A wire network of seven cells at flux 2/5 per square

1 1 2 · ·
1 1 1 3 4
5 5 6 7 7

Equal digits mark the unit squares of one cell, and thin wires follow the cells' outlines. With f = 2/5 flux quanta per square, bound the lowest eigenvalue λ of (−i d/ds − a)², where a is the vector potential along a wire and junctions are Kirchhoff. In a superconductor, λ sets the Little–Parks shift of Tc.

Bounds are rounded outwards (lower ones down, upper ones up). Percentages come from the printed bounds.

From the picture's lower left corner, the junctions are at A(2, 3), B(3, 2), C(4, 2), D(0, 1), E(2, 1), F(3, 1), G(4, 1), H(5, 1), I(2, 0), J(3, 0). A ring of length P whose flux is δ from an integer costs at least (2πδ/P)². Share out each wire's kinetic energy among rings:

cells enclosed | wires | P | flux | level | share | share×level ≥
2 | AB AB′ | 4 | 2/5 | π²/25 | 1/4 | 0.0986
4 | CG CH GH | 4 | 2/5 | π²/25 | 1/4 | 0.0986
5 | DE DI EI | 6 | 4/5 | π²/225 | 1/2 | 0.0219
1, 3 | AB′ AD BC CG DE EF FG | 12 | 12/5 | π²/225 | 1/2 | 0.0219
6, 7 | EF EI FG GH HJ IJ | 8 | 6/5 | π²/400 | 1/4 | 0.0061
3, 4, 7 | BC BF CH FJ HJ | 8 | 8/5 | π²/100 | 1/4 | 0.0246
4, 6, 7 | CG CH EF EI FG HJ IJ | 10 | 8/5 | 4π²/625 | 1/4 | 0.0157
1, 2, 5, 6 | AB AD BF DI FJ IJ | 12 | 18/5 | π²/225 | 1/2 | 0.0219

No wire's shares may exceed 1 in all, and each wire collects share×level from every ring through it. The phase θ is for later.

wire | cells beside it | ℓ | θ = 2πf∫x dy | share used | cost per probability
AB | 2 | 2 | −12π/5 | 3/4 | 0.0986 + 0.0219 = 0.1205
AB′ | 1, 2 | 2 | −8π/5 | 3/4 | 0.0986 + 0.0219 = 0.1205
AD | 1 | 4 | 0 | 1 | 0.0219 + 0.0219 = 0.0438
BC | 3 | 1 | 0 | 3/4 | 0.0219 + 0.0246 = 0.0465
BF | 1, 3 | 1 | −12π/5 | 3/4 | 0.0246 + 0.0219 = 0.0465
CG | 3, 4 | 1 | −16π/5 | 1 | 0.0986 + 0.0219 + 0.0157 = 0.1362
CH | 4 | 2 | −4π | 3/4 | 0.0986 + 0.0246 + 0.0157 = 0.1389
DE | 1, 5 | 2 | 0 | 1 | 0.0219 + 0.0219 = 0.0438
DI | 5 | 3 | 0 | 1 | 0.0219 + 0.0219 = 0.0438
EF | 1, 6 | 1 | 0 | 1 | 0.0219 + 0.0061 + 0.0157 = 0.0437
EI | 5, 6 | 1 | −8π/5 | 1 | 0.0219 + 0.0061 + 0.0157 = 0.0437
FG | 3, 7 | 1 | 0 | 1 | 0.0219 + 0.0061 + 0.0157 = 0.0437
FJ | 6, 7 | 1 | −12π/5 | 3/4 | 0.0246 + 0.0219 = 0.0465
GH | 4, 7 | 1 | 0 | 1/2 | 0.0986 + 0.0061 = 0.1047
HJ | 7 | 3 | −4π | 3/4 | 0.0061 + 0.0246 + 0.0157 = 0.0464
IJ | 6 | 1 | 0 | 1 | 0.0061 + 0.0157 + 0.0219 = 0.0437

The cheapest wire bounds the whole, so λ ≥ 0.0437, set by EF, EI, FG and IJ. From above, London's trial state has constant modulus. If its phase winds (2, 0, 1, 0, 1, 0, 1) times around the cells, its loop currents 2πj obey Kirchhoff's equations, with lengths as resistances and winding − flux as the source:

10j₁ − 2j₂ − j₃ − 2j₅ − j₆ = 2 − 2
−2j₁ + 4j₂ = −2/5
−j₁ + 4j₃ − j₄ − j₇ = 1 − 2/5
−j₃ + 4j₄ − j₇ = −2/5
−2j₁ + 6j₅ − j₆ = 1 − 4/5
−j₁ − j₅ + 4j₆ − j₇ = −2/5
−j₃ − j₄ − j₆ + 6j₇ = 1 − 4/5

Thus j ≈ (−0.01392, −0.10696, 0.14024, −0.05698, 0.01333, −0.09219, 0.03184), and Σj×(right side) ≈ 0.19563. Times 4π², over the total length 27, this gives λ ≤ 0.2861. The windings (2, 0, 0, 1, 1, 0, 1) give the next-lowest value, 0.3020.

Solving on each wire gives an exact count. The levels below k² number Σ⌊kℓ/π⌋ plus the negative pivots of the Hermitian matrix with diagonal Σ cot kℓ and off-diagonals −Σexp(iθ)/sin kℓ.

Here every kℓ is below π, so only the pivots count.

k | pivots, A to J | count
0.3627 | 2.38, 7.16, 5.29, 1.32, 4.68, 7.38, 5.68, 2.97, 1.49, 0.0049 | 0
0.3628 | 2.37, 7.16, 5.29, 1.32, 4.67, 7.38, 5.68, 2.97, 1.48, −0.010 | 1

The count gives 0.131551 ≤ λ ≤ 0.131624. The rings reach 33% of that upper bound, and London's exceeds it by 117%.

The three methods at this and other fields:

flux f | rings' bound, best shares | λ | London's bound | windings
1/12 | 0.0330 | 0.0647 to 0.0648 | 0.0680 | (1, 0, 0, 0, 0, 0, 0)
1/6 | 0.0554 | 0.105 to 0.106 | 0.157 | (1, 0, 0, 0, 0, 0, 1)
1/4 | 0.0785 | 0.151 to 0.152 | 0.199 | (1, 0, 0, 0, 1, 0, 1)
1/3 | 0.0392 | 0.139 to 0.140 | 0.207 | (2, 0, 0, 0, 1, 0, 1)
2/5 | 0.0438 | 0.131551 to 0.131624 | 0.287 | (2, 0, 1, 0, 1, 0, 1)
5/12 | 0.0420 | 0.131 to 0.132 | 0.296 | (2, 0, 1, 0, 1, 0, 1)
1/2 | 0.0770 | 0.127 to 0.128 | 0.339 | (2, 1, 1, 0, 1, 1, 1)